Ising model on the cation lattice of the Th₃P₄ structure type, with J₁, J₂, J₃ and h

The infinite cation lattice of the Th₃P₄ structure type has sites (1,0,−2), (−2,1,0), (2,3,0), (0,−2,1), (3,0,2), (0,2,3), repeated with periods (4,4,4), (4,−4,4) and (−4,4,4), with metric R² = x² + y² + z². Each site has a spin σ = ±1, and H = Σ J σᵢσⱼ − Σ h σᵢ, counting each pair once, with couplings labelled by symmetry class.

class | R² | example | pairs per site
1 | 14 | (−2,1,0) to (0,−2,1) | 4
2 | 20 | (−2,1,0) to (2,3,0) | 2
3 | 30 | (−2,1,0) to (3,0,2) | 4

Bound the ground-state energy per site, E₀, for (J₁, J₂, J₃, h) = (12, 12, 1, 50), (4, 1, 1, 40), (10, 8, 5, 3) and (4, −1, −1, 1).

With spatial averages M = ⟨σ⟩ and C = ⟨σᵢσⱼ⟩, the energy per site is E = 4J₁C₁ + 2J₂C₂ + 4J₃C₃ − hM. An inequality that holds in every state of a small cluster can be averaged over all the cluster's symmetry images. That makes it a linear constraint on these moments in any configuration, periodic or not. Below, a, b, c, … are the values on a cluster's sites, in order, and brackets give the classes of their pairs. Each step adds a constraint that the last optimum violates, and minimizes E again. The steps were picked from a wider search, with the final certificate known.

For (12, 12, 1, 50), E = −50M + 48C₁ + 24C₂ + 4C₃. Term by term, E ≥ −126 at the moments (M, C₁, C₂, C₃) = (1, −1, −1, −1).
On the pair a (−2,1,0), b (0,−2,1) [in class 1], L₁ = ⟨(1−a)(1−b)⟩ = 1 − 2M + C₁ ≥ 0. It was −2 at the last optimum; now linear programming gives E ≥ −76 at (0, −1, −1, −1).
On the tetrahedron a (1,0,−2), b (−1,4,−2), c (−2,1,0), d (2,3,0) [ac, ad, bc, bd in class 1; ab, cd in 2], ⟨(a+b+c+d−1)²⟩ = 5 − 8M + 8C₁ + 4C₂ ≥ 1, as the sum is odd, so L₂ = 1 − 2M + 2C₁ + C₂ ≥ 0. It was −2; now E ≥ −30 at (1, 1, −1, −1).
On (−2,1,0), (3,0,2) [in class 3], L₃ = ⟨(1−a)(1−b)⟩ = 1 − 2M + C₃ ≥ 0. It was −2; now E ≥ −28 at (0, −1, 1, −1).
On a (1,0,−2), b (4,−2,−1), c (2,3,0), d (0,−2,1), e (3,0,2) [ab, ac, ad, be, ce, de in 1; ae, bd in 2; bc, cd in 3], ⟨(a+b+c+d+e−2)²⟩ = 9 − 20M + 12C₁ + 4C₂ + 4C₃ ≥ 1, so L₄ = 2 − 5M + 3C₁ + C₂ + C₃ ≥ 0. It was −1, but (0, 0, −1, −1) still reaches −28.
On a (1,0,−2), b (−2,1,0), c (2,3,0), d (0,−2,1), e (3,0,2), f (0,2,3) [ab, ac, ad, bd, bf, ce, cf, de, ef in 1; ae, bc, df in 2; af, be, cd in 3], ⟨(a+b+c+d+e+f−1)²⟩ = 7 − 12M + 18C₁ + 6C₂ + 6C₃ ≥ 1, so L₅ = 1 − 2M + 3C₁ + C₂ + C₃ ≥ 0. It was −1; now E ≥ −26 at (1/3, 1/3, −1, −1/3).
On (−2,1,0), (2,3,0) [in class 2], L₆ = ⟨(1−a)(1−b)⟩ = 1 − 2M + C₂ ≥ 0. It was −2/3; now E ≥ −74/3 at (1/3, 0, −1/3, 0).
The certificate is E + 74/3 = 18L₂ + (2/3)L₄ + (10/3)L₅ + 2L₆, in which no term is negative. From above, a search of periodic cells suggests σ = −1 only where x + z ≡ 3 mod 4 (6-site cell). Per cell 12 of 24, 8 of 12 and 12 of 24 pairs are antiparallel, which matches the optimum, so E₀ = −74/3.
Relative to the ordering energy (a uniformly random configuration’s energy minus this one’s), 74/3, the gap went 411%, 208%, 22%, 14%, 14%, 5.4%, 0, and dropping one constraint reopens it to 49% (L₂), 1.4% (L₄), 14% (L₅) or 5.4% (L₆). For general couplings the multipliers are 2J₁ − 6J₃ on L₂, (h − 4J₂)/3 on L₄, (4J₂ + 12J₃ − h)/3 on L₅ and 2J₂ + 2J₃ − 2J₁ on L₆. Varying h alone, the proof holds for 48 ≤ h ≤ 60. Below 48 the structure is beaten by σ = −1 only where x + y + z ≡ 3 mod 4 (6-site cell), with moments (0, 0, −1, 0).

For (4, 1, 1, 40), E = −40M + 16C₁ + 2C₂ + 4C₃. With L₁ to L₆, E ≥ −98/5 at (3/5, 1/5, 1/5, 1/5).
On the sites of L₅, ⟨(a+b+c+d+e+f−3)²⟩ = 15 − 36M + 18C₁ + 6C₂ + 6C₃ ≥ 1, so L₇ = 7 − 18M + 9C₁ + 3C₂ + 3C₃ ≥ 0. It was −4/5; now E ≥ −58/3 at (2/3, 1/3, 1/3, 1/3).
The certificate is E + 58/3 = 13L₁ + 3L₃ + L₆ + (1/3)L₇. Take σ = −1 only where x ≡ 1 mod 4 (6-site cell). Per cell 8 of 24, 4 of 12 and 8 of 24 pairs are antiparallel, which matches the optimum, so E₀ = −58/3.
Relative to the ordering energy, 58/3, the gap went 1.4%, 0, and dropping one constraint reopens it to 30% (L₁), 21% (L₃), 6.9% (L₆) or 1.4% (L₇). As M = 2/3 − (3/4)L₁ − (1/4)L₃ − (1/4)L₆ + (1/12)L₇, any configuration within ε of E₀ has 2/3 − (1/4)ε ≤ M ≤ 2/3 + (1/4)ε.

For (10, 8, 5, 3), E = −3M + 40C₁ + 16C₂ + 20C₃. With L₁ to L₇, E ≥ −139/3 at (−1, −1/3, −1, −1).
On (−2,1,0), (0,−2,1), (3,0,2) [ab, bc in 1; ac in 3], (a+b+c)² ≥ 1 gives L₈ = 1 + 2C₁ + C₃ ≥ 0. It was −2/3; now E ≥ −69/2 at (−1/2, 0, −1, −1).
On (1,0,−2), (2,−5,0), (3,0,2) [ac in 2; ab, bc in 3], (a+b+c)² ≥ 1 gives L₉ = 1 + C₂ + 2C₃ ≥ 0. It was −2; now E ≥ −135/4 at (−3/4, −1/2, −1, 0).
On (1,0,−2), (−2,1,0), (2,3,0) [ab, ac in 1; bc in 2], (a+b+c)² ≥ 1 gives L₁₀ = 1 + 2C₁ + C₂ ≥ 0. It was −1; now E ≥ −73/3 at (−1/3, −1/3, −1/3, −1/3).
On a (1,0,−2), b (4,−2,−1), c (−2,1,0), d (2,3,0), e (0,−2,1), f (3,0,2), g (0,2,3), k (2,−3,4), add these lines, whose means follow the arrows:
  ab + ac + ad + ae + bf + ce + cg + df + dg + ef + fg → 11C₁
  af + be + cd + eg → 4C₂
  ag + bd + bk + cf + de → 5C₃
  bg − ck → 0, in a further class 5, with R² = 48
Over 2⁸ states the least sum is −4, so L₁₁ = 4 + 11C₁ + 4C₂ + 5C₃ ≥ 0. It was −8/3; now E ≥ −16 at (0, 0, −1, 0).
The certificate is E + 16 = (3/2)L₅ + (23/16)L₉ + (9/16)L₁₀ + (25/8)L₁₁. Take σ = −1 only where x + y + z ≡ 3 mod 4 (6-site cell). Per cell 12 of 24, 12 of 12 and 12 of 24 pairs are antiparallel, which matches the optimum, so E₀ = −16.
Relative to the ordering energy, 16, the gap went 190%, 116%, 111%, 52%, 0, and dropping one constraint reopens it to 2.0% (L₅), 11% (L₉) or 52% (L₁₁). Dropping just L₁₀ costs nothing. For general couplings the multipliers are h/2 on L₅, (20J₂ + 12J₃ + h − 20J₁)/16 on L₉, (44J₂ − 12J₁ − 44J₃ − h)/16 on L₁₀ and (4J₁ − 4J₂ + 4J₃ − h)/8 on L₁₁. Varying J₂ alone, the proof holds for 343/44 ≤ J₂ ≤ 57/4.

For (4, −1, −1, 1), E = −M + 16C₁ − 2C₂ − 4C₃. With L₁ to L₁₁, E ≥ −22 at (0, −1, 1, 1).
On (1,0,−2), (−2,1,0), (0,−2,1) [all pairs in class 1], (a+b+c)² ≥ 1 gives L₁₂ = 1 + 3C₁ ≥ 0. It was −2; now E ≥ −35/3 at (1/3, −1/3, 1, 1).
On (−2,1,0), (2,3,0), (3,0,2) [bc in 1; ab in 2; ac in 3], (b+c−a)² ≥ 1 gives L₁₃ = 1 + C₁ − C₂ − C₃ ≥ 0. It was −4/3; now E ≥ −26/3 at (0, −1/3, −1/3, 1).
On the sites of L₉, (a−b+c)² ≥ 1 gives L₁₄ = 1 + C₂ − 2C₃ ≥ 0. It was −4/3; now E ≥ −8 at (2/9, −1/3, 1/9, 5/9).
On a (4,2,−3), b (1,0,−2), c (4,−2,−1), d (2,3,0), e (0,−2,1), f (3,0,2), g (0,2,3), add:
  ab + ad + be + cf + dg + fg → 6C₁
  ce − (ac + bf + eg) → −2C₂
  −(af + bg + cd + de) → −4C₃
Over 2⁷ states the least sum is −4, so L₁₅ = 2 + 3C₁ − C₂ − 2C₃ ≥ 0. It was −2/9; now E ≥ −23/3 at (1/3, −1/3, 1/3, 1/3).
On a (1,0,−2), b (−2,1,0), c (6,1,0), d (0,−2,1), e (8,−2,1), f (5,−4,2), g (3,0,2), k (5,4,2), l (0,2,3), m (8,2,3), o (−2,−1,4), p (6,−1,4), r (1,0,6), add:
  −2(c + d + l + p) − 4g → −12M
  3(ad + ck + fp + lr) + 2(cg + dg + gl + gp) + ab + bd + cm + ef + ep + km + lo + or → 28C₁
  bo + em − 2(ag + cp + dl + fg + gk + gr) → −10C₂
  −(bg + eg + gm + go) − 2(ac + al + cf + df + dr + kl + kp + pr) → −20C₃
Over 2¹³ states the least sum is −22, so L₁₆ = 11 − 6M + 14C₁ − 5C₂ − 10C₃ ≥ 0. It was −2/3; now E ≥ −68/9 at (2/9, −1/3, 1/3, 1/3).
The certificate is E + 68/9 = (61/18)L₁₂ + (7/6)L₁₅ + (1/6)L₁₆. Take σ = −1 only at (4,−2,−9), (−2,1,−8), (2,3,−8), (0,6,−7), (0,−6,−5), (2,−3,−4), (−2,−1,−4), (4,2,−3), (−1,4,−2), (1,8,−2), (2,−5,0), (−2,1,0), (0,6,1), (3,0,2), (5,4,2), (0,2,3), (−4,2,5), (−1,−4,6), (1,8,6), (4,−2,7), (−2,1,8), (2,3,8), (−5,0,10), (5,4,10), (2,−3,12), (6,−1,12), (1,0,14), (−1,4,14), with periods (8,8,0), (8,−8,0), (8,0,24) (72-site cell). Per cell 192 of 288, 64 of 144 and 88 of 288 pairs are antiparallel, and the moments are (2/9, −1/3, 1/9, 7/18), so −68/9 ≤ E₀ ≤ −22/3. The gap, (7/6)·(1/9) + (1/6)·(5/9) = 2/9, comes from L₁₅ = 1/9 and L₁₆ = 5/9. The search did not close it.
Relative to the ordering energy, 22/3, the gap went 200%, 59%, 18%, 9.1%, 4.5%, 3.0%, and dropping one constraint widens it to 24% (L₁₂), 6.6% (L₁₅) or 4.5% (L₁₆). The simpler choice of σ = −1 only where x + y − 4z ≡ 1, 2, 3, 5, 6, 19 mod 20 (30-site cell) has moments (1/5, −1/3, 1/15, 2/5), so the certificate's nonzero terms are L₁₅ = 2/15 and L₁₆ = 4/5, and it lies (7/6)·(2/15) + (1/6)·(4/5) = 13/45 above the lower bound.

The searches whose results were kept took 3 s.